Exactly solvable pieces for the spin-1 Heisenberg model on a bond-depleted simple cubic lattice, J = (1, 3/4, 1)

Spins 1 sit on an infinite simple cubic lattice with 1/3 of its bonds removed. Its 3D cell has four sites (A, B1, B2, C), and B1(1,0,0) is B1 shifted by (1,0,0) cells. Each cell's eight bonds form three symmetry classes:
class 1, J₁ = 1: A–B1, A–B1(1,0,0), A–B2, A–B2(1,0,0) (making one-dimensional strands)
class 2, J₂ = 3/4: A–C, A–C(0,1,−1) (making chains)
class 3, J₃ = 1: B1–B2(0,−1,0), B1–B2(0,0,−1) (making chains)
H = Σ J Sᵢ·Sⱼ counts each bond once, with ħ = 1. Bound the ground-state energy per site, e.

Decimal bounds are rounded outwards (lower ones down, upper ones up). Gaps and percentages come from the printed numbers.

Let cₖ be the mean of ⟨S·S⟩ over class k. The classes have 1, 1/2 and 1/2 bonds per site, so e = c₁ + (3/8)c₂ + (1/2)c₃. An operator inequality on a small piece, averaged over its symmetry copies, constrains c₁, c₂ and c₃ in any state. Minimizing e under such constraints gives a lower bound. A piece's sites are numbered as listed, and a sum of spins shares its letter with its quantum number.

Single bonds allow −2 ≤ c₁, c₂, c₃ ≤ 1, so e ≥ −15/4, with the optimum c = (−2, −2, −2).

Stars.
(a) On the four-arm star {A, B1, B2, C, C(0,1,−1)}, K = S₂+S₃+S₄+S₅ and T = S₁+K give S₁·K = (1/2)T(T+1) − (1/2)K(K+1) − 1, with minimum −5 at (K, T) = (4, 3) (next −4 at (3, 2), then −3 at (2, 1)). Its bonds 1–2, 1–3 (class 1) and 1–4, 1–5 (class 2) give 2c₁ + 2c₂ ≥ −5, which the last optimum's −8 violates.
(b) The four-arm star {B1, A, A(−1,0,0), B2(0,−1,0), B2(0,0,−1)} has the levels of (a). Its bonds 1–2, 1–3 (class 1) and 1–4, 1–5 (class 3) give 2c₁ + 2c₃ ≥ −5, which the last optimum's −8 violates.
(c) On the six-arm star {A, B1, B2, C, B1(1,0,0), B2(1,0,0), C(0,1,−1)}, K = S₂+…+S₇ and T = S₁+K give S₁·K = (1/2)T(T+1) − (1/2)K(K+1) − 1, with minimum −7 at (K, T) = (6, 5) (next −6 at (5, 4), then −5 at (4, 3)). Its bonds 1–2, 1–3, 1–5, 1–6 (class 1) and 1–4, 1–7 (class 2) give 4c₁ + 2c₂ ≥ −7, which the last optimum's −12 violates.
By (a), (b) and (c), e = (1/8)(2c₁ + 2c₂) + (1/4)(2c₁ + 2c₃) + (1/16)(4c₁ + 2c₂) ≥ −5/8 − 5/4 − 7/16 = −37/16, now at c = (−1, −3/2, −3/2).

Complete multipartite pieces.
(d) On the square {A, A(1,0,0), B1(1,0,0), B2(1,0,0)} (opposite corners first), K = S₁+S₂, L = S₃+S₄ and T = K+L give K·L = (1/2)T(T+1) − (1/2)L(L+1) − (1/2)K(K+1), with minimum −6 at (K, L, T) = (2, 2, 0) (next −5 at (2, 2, 1)). Its four bonds of class 1 give 4c₁ ≥ −6, which the last optimum's −4 satisfies.
They gain nothing, as c = (−1, −3/2, −3/2) still satisfies the one inequality kept for these pieces.

Trial states give upper bounds.
Put B1, B2 and C down and A up, reversing with each step along the second or third axis. Then 4 of 4, 2 of 2 and 2 of 2 bonds are antiparallel, so c = (−1, −1, −1) and e ≤ −15/8 = −1.875.
On each antiparallel bond, with i up and j down, now apply exp(−2iθ SˣᵢSʸⱼ), and write s = sin θ, u = cos θ. These gates commute, and a partner of spin S shortens a site's mean spin by u^(2S). Summing 2S over a site's partners gives m = 12 (A), 8 (B1, B2) and 4 (C). With g = uᵐ⁻¹, a gated bond's ⟨S·S⟩ is multiplied by gᵢgⱼ + s(gᵢ + gⱼ):
  c₁ = −u¹⁸ − su⁷ − su¹¹
  c₂ = −u¹⁴ − su³ − su¹¹
  c₃ = −u¹⁴ − 2su⁷
At s = 0.12, c ≈ (−1.1025, −1.1317, −1.1316) and e ≤ −2.0926.

Each row keeps the pieces above it, except in the last column. Gaps run from the exact fractions above to the −2.0926 of the gated state, relative to its magnitude.
pieces added | inequalities kept for these pieces (the strongest for each left side) | e ≥ | gap | e ≥ from these and single bonds
single bonds | 6 | −3.7500 | 79% | −3.7500
stars | 10 | −2.3125 | 11% | −2.3125
complete multipartite pieces | 1 | −2.3125 | 11% | −3.2500
The last column also rests on:
  for complete multipartite pieces, e = (3/8)c₂ + (1/2)c₃ + (1/4)(4c₁) ≥ −3/4 − 1 − 3/2 = −13/4
Of the inequalities kept in all rows together, seven aren't printed above, as no bound in the table needs them.

So −2.3125 ≤ e ≤ −2.0926. The gated state leaves slack 0.5316 in (a), 0.5318 in (b) and 0.3266 in (c). Multiplied by 1/8, 1/4 and 1/16, that is 30.2%, 60.5% and 9.3% of the gap of 0.2199. With e ≤ −2.0926, the inequalities above force −1.500 ≤ c₁ ≤ −0.342; c₂ ≤ −0.246; c₃ ≤ −0.810.

Varying J₂ alone also uses:
  c₁ + 2c₂ ≥ −4, from equal weights on the three-arm star {A, B1, C, C(0,1,−1)}
  4c₁ ≥ −5, from equal weights on the four-arm star {A, B1, B2, B1(1,0,0), B2(1,0,0)}
The bound is then a broken line:
J₂ | optimal c | e ≥
0 to 1/2 | (−5/4, −1, −5/4) | −15/8 − (1/2)J₂
1/2 to 2 | (−1, −3/2, −3/2) | −7/4 − (3/4)J₂